Chiral XY chain with a biquadratic coupling in the potential 0.6(1 − cos x) + 0.8(1 − cos 2x)

An infinite classical chain has planar spins at angles xᵢ, and H = Σ [W(xᵢ₊₁ − xᵢ) + V(xᵢ)], with W(d) = 1 − cos(d − a) + 0.5(1 − cos 2d) and V(x) = 0.6(1 − cos x) + 0.8(1 − cos 2x). Bound the least energy per site, E₀, over all configurations and mean twists, for a = 35°, 65°, 100°, 105°, 150° and 155°.

Bounds are rounded outwards (lower ones down, upper ones up). Gaps come from the printed bounds.

Give the link from x to y the energy W(y − x) + (V(x) + V(y))/2 + u(y) − u(x). For any bounded u the last two terms telescope, so the cheapest link bounds E₀ from below. The symmetry (x, y) → (−y, −x) allows an odd u, so take u = Σ bₘ sin mx, with m = 1 to n. A linear program chooses the bₘ, and interval arithmetic on a refined grid, with a bound on the curvature between its points, proves each minimum. By periodicity only |y − x − a| ≤ π matters.

For a = 35°, the trial state, from a search of periodic ones, has every x = 0°. It gives E₀ ≤ 0.18085, while states with mean steps of 60° and 51.4° lie 497% and 517% higher (such comparisons use unrounded energies, and omit rivals with periods over 7 sites, which can lie closer or slightly lower). With u = 0 a cheapest link runs from about −4° to 4°, and changes sin x by 0.14, which a chain cannot do on average. Percentages are relative to the upper bound.

n | bₘ | lower bound | gap
0 | – | 0.1373 | 24%
1 | 0.59 | 0.18081 | 0.022%

For a = 65°, the trial state has every x = 0°. It gives E₀ ≤ 0.57739, while states with mean steps of 60° and 51.4° lie 98% and 112% higher. With u = 0 a cheapest link runs from about −8° to 8°, and changes sin x by 0.28.

n | bₘ | lower bound | gap
0 | – | 0.456 | 21%
1 | 0.9 | 0.57737 | 0.0035%

For a = 100°, the trial state takes x = 0°, 3.9°, 15.6°, 180°, 344.4°, 356.1° and repeats 360° further on, a mean step of 60°. It gives E₀ ≤ 1.16973, while states with mean steps of 51.4° and 72° lie 0.026% and 0.049% higher. With u = 0 a cheapest link runs from about −10° to 10°, and changes sin x by 0.35.

n | bₘ | lower bound | gap
0 | – | 1.000 | 15%
1 | 0.5 | 1.1317 | 3.3%
2 | 0.354, 0.102 | 1.1407 | 2.5%
3 | −0.506, 0.087, 0.331 | 1.1537 | 1.4%
5 | not listed | 1.16461 | 0.44%
8 | not listed | 1.16912 | 0.052%

For a = 105°, the trial state takes x = 0°, 14.3°, 180°, 345.7° and repeats 360° further on, a mean step of 90°. It gives E₀ ≤ 1.18053, while states with mean steps of 102.9° and 120° lie 0.10% and 0.29% higher. With u = 0 a cheapest link runs from about −10° to 10°, and changes sin x by 0.35. A step is skipped if the linear program's unrounded optimum gains under 0.1% on the step before.

n | bₘ | lower bound | gap
0 | – | 1.0870 | 7.9%
1 | 0.25 | 1.1635 | 1.4%
2 | – | gains under 0.1% | –
3 | −0.466, −0.023, 0.270 | 1.17188 | 0.73%
5 | not listed | 1.17768 | 0.24%
8 | – | gains under 0.1% | –

For a = 150°, the trial state takes x = 0°, 180° and repeats 360° further on, a mean step of 180°. It gives E₀ ≤ 0.73398, while states with mean steps of 154.3° and 144° lie 20% and 27% higher. With u = 0 a cheapest link runs from about 3° to 175°.

n | bₘ | lower bound | gap
0 | – | 0.6996 | 4.7%
1 | – | gains under 0.1% | –
2 | 0, −0.24 | 0.73391 | 0.0095%

For a = 155°, the trial state takes x = 0°, 180° and repeats 360° further on, a mean step of 180°. It gives E₀ ≤ 0.69370, while states with mean steps of 154.3° and 144° lie 23% and 32% higher. With u = 0 a cheapest link runs from about 3° to 176°.

n | bₘ | lower bound | gap
0 | – | 0.6694 | 3.5%
1 | – | gains under 0.1% | –
2 | 0, −0.2 | 0.69362 | 0.012%

The lower bounds took 5 s.